The 6fπ level of NH⁷⁺ at R = 5 bohr

An electron in ℝ³ has H = −½Δ − 7/r_A − 1/r_B in atomic units, with A and B fixed 5 apart. In ξ = (r_A+r_B)/5 and η = (r_B−r_A)/5, 6fπ has axial angular momentum m = 1, 2 nodes in ξ and 2 nodes in η. We enclose the 6fπ eigenvalue E.

Bounds are rounded outwards (lower ones down, upper ones up). Gaps and percentages come from the printed numbers, unless stated otherwise.

At R = 0 the level is the 6f state of charge 8, at −8/9. 4pπ, 5dπ and 6fπ never cross, so at large R they end at −49/32 (n = 4 on A), −49/50 (n = 5 on A) and −49/72 (n = 6 on A), 6fπ with parabolic numbers n₁ = 2, n₂ = 2.

With E = −(2/25)p², 2r_Ar_B(H−E) splits into
X = −∂(ξ²−1)∂ + 1/(ξ²−1) + p²(ξ²−1) − 40ξ on ξ > 1 and Y = −∂(1−η²)∂ + 1/(1−η²) + p²(1−η²) − 30η on |η| < 1.
Let α be X's third eigenvalue, and β Y's third. Both grow with p, and they cancel at the p of 6fπ. So any p and λ with α ≥ λ ≥ −β prove E ≥ −(2/25)p², and the reverse inequalities prove the reverse.

For a lower bound take p = 3.25 and λ = −18.8, and put ν = 40/2p = 80/13 and x = 6.5(ξ−1). Expand in Laguerre functions, f = √x e^(−x/2) Σ cₖLₖ⁽¹⁾(x), whose squared norms go as the binomials C(k+1,1). X is the diagonal 13(k+1) − ν(ν−1) − 40, plus D†D with D = x d/dx + x/2 − 67/13, minus 3.25/(x+13). D†D is a sum of squares that link neighbouring k. The last term is −1/4 plus more squares, since f²x/(x+13) is the minimum of (f−d)² + xd²/13 over a second series d with coefficients dₖ. Dropping the squares that reach k ≥ 5 can only lower X + 18.8. It leaves a diagonal tail ≥ 24.8 and this form, exact in the proof and rounded here:
−40.17c₀² − 54.33c₁² − 42.50c₂² − 4.664c₃² + 59.17c₄² + (4.654c₀ + 2c₁)² + 2(3.654c₁ + 3c₂)² + 3(2.654c₂ + 4c₃)² + 4(1.654c₃ + 5c₄)² + 0.25(c₀ − d₀)² + 0.5(c₁ − d₁)² + 0.75(c₂ − d₂)² + (c₃ − d₃)² + 1.25(c₄ − d₄)² + 0.03846(d₀ − d₁)² + 0.1154(d₁ − d₂)² + 0.2308(d₂ − d₃)² + 0.3846(d₃ − d₄)².
Gaussian elimination, here and below on the exact form, gives the pivots 0.288 (d₀), −18.5 (c₀), 0.649 (d₁), −18.9 (c₁), 1.08 (d₂), 22.2 (c₂), 1.56 (d₃), 9.23 (c₃), 1.54 (d₄), 41.6 (c₄). Each negative one counts an eigenvalue under λ, and with 2 negative pivots, α ≥ −18.8.

On series Σ (2l+1)uₗPₗ⁽¹⁾(η) of associated Legendre functions, Y − 18.8 has the form Σ C(l+1,2)[(2l+1)(l²+l−48.8)uₗ² + 30(l+2)(uₗ−uₗ₊₁)² + 10.5625(l+2)(l+3)(uₗ−uₗ₊₂)²/(2l+3)]. Dropping the squares that reach l ≥ 9 leaves a tail ≥ 41.2 and this symmetric 8×8 band matrix:
l | diagonal | to l+1 | to l+2 | pivot
1 | −25.05 | −90 | −25.35 | −25.1
2 | −101.5 | −360 | −90.54 | 222
3 | −49 | −900 | −211.3 | −349
4 | 601.8 | −1800 | −403.3 | 3484
5 | 2742 | −3150 | −682.5 | 2464
6 | 7802 | −5040 | −1065 | 3367
7 | 16307 | −7560 | – | 5601
8 | 22823 | – | – | 6572
With 2 negative pivots, β ≥ 18.8 and E ≥ −(2/25)(3.25)² ≥ −0.845.

For an upper bound keep every square, but set the coefficients with k ≥ 5 or l ≥ 9 to zero, which can only raise α and β. At p = 3.22, λ = −19.3 and ν = 1000/161, X + 19.3 gives
−40.44c₀² − 55.12c₁² − 44.03c₂² − 7.190c₃² + 55.41c₄² + (4.711c₀ + 2c₁)² + 2(3.711c₁ + 3c₂)² + 3(2.711c₂ + 4c₃)² + 4(1.711c₃ + 5c₄)² + 5(0.7112c₄)² + 0.25(c₀ − d₀)² + 0.5(c₁ − d₁)² + 0.75(c₂ − d₂)² + (c₃ − d₃)² + 1.25(c₄ − d₄)² + 0.03882(d₀ − d₁)² + 0.1165(d₁ − d₂)² + 0.2329(d₂ − d₃)² + 0.3882(d₃ − d₄)² + 0.5823d₄²,
with pivots 0.289 (d₀), −18.2 (c₀), 0.650 (d₁), −18.6 (c₁), 1.08 (d₂), 22.7 (c₂), 1.57 (d₃), 6.61 (c₃), 2.12 (d₄), −17.9 (c₄), so α < −19.3. Y − 19.3 gives Σ C(l+1,2)[(2l+1)(l²+l−49.3)uₗ² + 30(l+2)(uₗ−uₗ₊₁)² + 10.3684(l+2)(l+3)(uₗ−uₗ₊₂)²/(2l+3)]:
l | diagonal | to l+1 | to l+2 | pivot
1 | −27.02 | −90 | −24.88 | −27.0
2 | −110.6 | −360 | −88.87 | 189
3 | −74.35 | −900 | −207.4 | −457
4 | 547.8 | −1800 | −395.9 | 2827
5 | 2643 | −3150 | −670.0 | 2108
6 | 7638 | −5040 | −1045 | 2302
7 | 17621 | −7560 | – | 1245
8 | 35459 | – | – | −50733
With 3 negative pivots, β < 19.3 and E < −0.829.

Keeping N Laguerre and L Legendre terms, and tuning p, gives these bounds on E. The spreads are the distances between the two bounds on α, and on β, at the true p.
N | L | α spread | β spread | lower | upper | gap/(−E) | time
0 | 0 | – | – | −2.53 | none | – | 8 ms
4 | 4 | 0.7 | 26 | −1.26 | −0.68 | 70% | 10 ms
4 | 6 | 0.7 | 5 | −0.908 | −0.804 | 12% | 10 ms
5 | 8 | 0.007 | 0.3 | −0.8382 | −0.8325 | 0.68% | 10 ms
5 | 10 | 0.007 | 0.002 | −0.83326 | −0.83308 | 0.022% | 10 ms
6 | 12 | 6×10⁻⁶ | 6×10⁻⁶ | −0.83315625 | −0.83315602 | 2.8×10⁻⁵% | 10 ms
8 | 14 | 2×10⁻⁹ | 5×10⁻⁹ | −0.83315609006 | −0.83315608991 | 1.8×10⁻⁸% | 10 ms
The first row, with no squares, solves 12p + 20/p − 400/p² = 58.25. With long cuts but one whole group of squares omitted, the bound is −1.61 without 30(1−η) (93% too low), −1.06 without D†D (27% too low), −1.03 without p²(1−η²) (24% too low) and −0.8344 without the differences of the dₖ (0.15% too low).

Uncertified, the eigenfunctions of X and Y for 6fπ have ⟨ξ⟩ = 1.954, ⟨ξ²⟩ = 4.587, ⟨η⟩ = 0.223 and ⟨η²⟩ = 0.260. So ⟨1/r_A⟩ = (2/5)(1.954 + 0.223)/(4.587 − 0.260) = 0.201, ⟨1/r_B⟩ = (2/5)(1.954 − 0.223)/(4.587 − 0.260) = 0.160. Their unrounded values give ⟨−½Δ⟩ = 0.736 and, by the virial theorem, dE/dR = 0.020.

Changing the number of η nodes from 2, cuts that reach a gap of 0.01% before rounding give:
level | ξ, η nodes | p | N | L | E
4pπ | 2, 0 | 4.6 | 4 | 9 | [−1.6767, −1.6766]
5dπ | 2, 1 | 3.8 | 5 | 10 | [−1.1280, −1.1279]
6fπ | 2, 2 | 3.2 | 6 | 10 | [−0.83320, −0.83315]
7gπ | 2, 3 | 2.9 | 6 | 11 | [−0.65555, −0.65553]
8hπ | 2, 4 | 2.6 | 7 | 11 | [−0.52297, −0.52295]